Laser alignment of dinitrogen tetroxide at 20 GW/cm²

Treat dinitrogen tetroxide (SMILES O=[N+]([O-])[N+](=O)[O-]), with the dihedral O–N–N–O near 0°, as a rigid rotor with polarizabilities 8.01, 7.11 and 3.21 Å³ along its principal axes of inertia a, b and c (B3LYP/def2-SVPD), in a linearly polarized, nonresonant laser. With no angular momentum about the polarization, a state is a function of the polarization's direction n = (x, y, z) in that frame. In GHz, with L = −i n×∇ on the unit sphere, rounded rotational constants, a coupling of 0.3163 per Å³·GW/cm² and an isotropic shift dropped,

H = 6.57 L_x² + 3.66 L_y² + 2.35 L_z² − 30.4x² − 24.7y².

Ignoring nuclear spin, bound the ground level E, the distance δ to the lowest level that is odd under n → −n, and the alignment ⟨x²⟩. All claims are about this model, not about experiment.

Bounds, including derived ones, are rounded outwards (lower ones down, upper ones up). Percentages come from the printed numbers.

Write X = x², Y = y² and Z = z², so that X + Y + Z = 1. Since ‖(iL_x − w·yz)ψ‖² ≥ 0, L_x² ≥ w(Z − Y) − w²YZ for any real w, and cyclically for the other axes. The choices w = (−0.94, 2.03, −1.1) give

6.57 L_x² ≥ −6.1758(Z − Y) − 5.805252YZ,
3.66 L_y² ≥ 7.4298(X − Z) − 15.082494ZX,
2.35 L_z² ≥ −2.585(Y − X) − 2.8435XY,

so H ≥ U ≈ −20.3852X − 21.1092Y − 13.6056Z − 5.8053YZ − 15.0825ZX − 2.8435XY. A quadratic on a triangle is lowest at a corner, or at a stationary point of an edge or of the inside. The corners give −20.3852, −21.1092 and −13.6056, and the stationary points −21.5279 at (0.725, 0, 0.275), −21.5042 at (0.373, 0.627, 0) and −21.5606 at (0.555, 0.283, 0.161). Hence E ≥ −21.561, where the potential alone gives −30.4.

The table shows what each square is worth, with the other w's optimized again. If the w's add to zero, U is the local energy of the exponential of a quadratic form, as in Barta's method. Slack is the distance to the best upper bound below, −20.66410058, relative to the zero-point energy 9.74.

choice | bound | slack
all three free | −21.561 | 9.2%
sum zero: (−0.94, 2.04, −1.1) | −21.561 | 9.2%
without 6.57 L_x² | −23.46 | 29%
without 3.66 L_y² | −24.93 | 44%
without 2.35 L_z² | −22.75 | 21%

Here the third free parameter gains almost nothing over Barta's form.

From above, a constant has energy −55.1/3, so E ≤ −18.366, too high by 24% of the zero-point energy. To converge, keep the spherical harmonics of one parity up to degree J (Ritz's upper bound), and among the rest replace the potential by −30.4. That lowers H and leaves only degree J + 2 coupled, while higher degrees lie above 2.35(J + 4)(J + 5) − 30.4.

J (even, odd) | E | odd level | δ | time
0, 1 | [−22.4, −18.3] | [−18.4, −17.1] | [−0.1, 5.3] | 9 ms
2, 3 | [−20.675, −20.617] | [−18.0341, −18.0252] | [2.582, 2.650] | 10 ms
4, 5 | [−20.66412, −20.66392] | [−18.032926, −18.032908] | [2.63099, 2.63122] | 20 ms
6, 7 | [−20.66410080, −20.66410058] | [−18.032924570, −18.032924557] | [2.63117, 2.63118] | 20 ms

This passes the three squares at J = 2. Without the laser δ would be 6.01, so it is now 0.44 of that. E is concave in the coefficient 30.4 of −x², with slope −⟨x²⟩. It is at least −20.5145 at 30.1 and −20.815 at 30.7, and at most −20.6641 midway. So (−20.5145 + 20.6641)/0.3 ≤ ⟨x²⟩ ≤ (−20.6641 + 20.815)/0.3, and the a axis of dinitrogen tetroxide has 0.4986 ≤ ⟨x²⟩ ≤ 0.5030. The last Ritz state has means (0.501, 0.299, 0.201) for (X, Y, Z), uncertified.

Gaps and ratios use the printed bounds unless stated. Intermediate decimals and uncertified values are each rounded from full precision.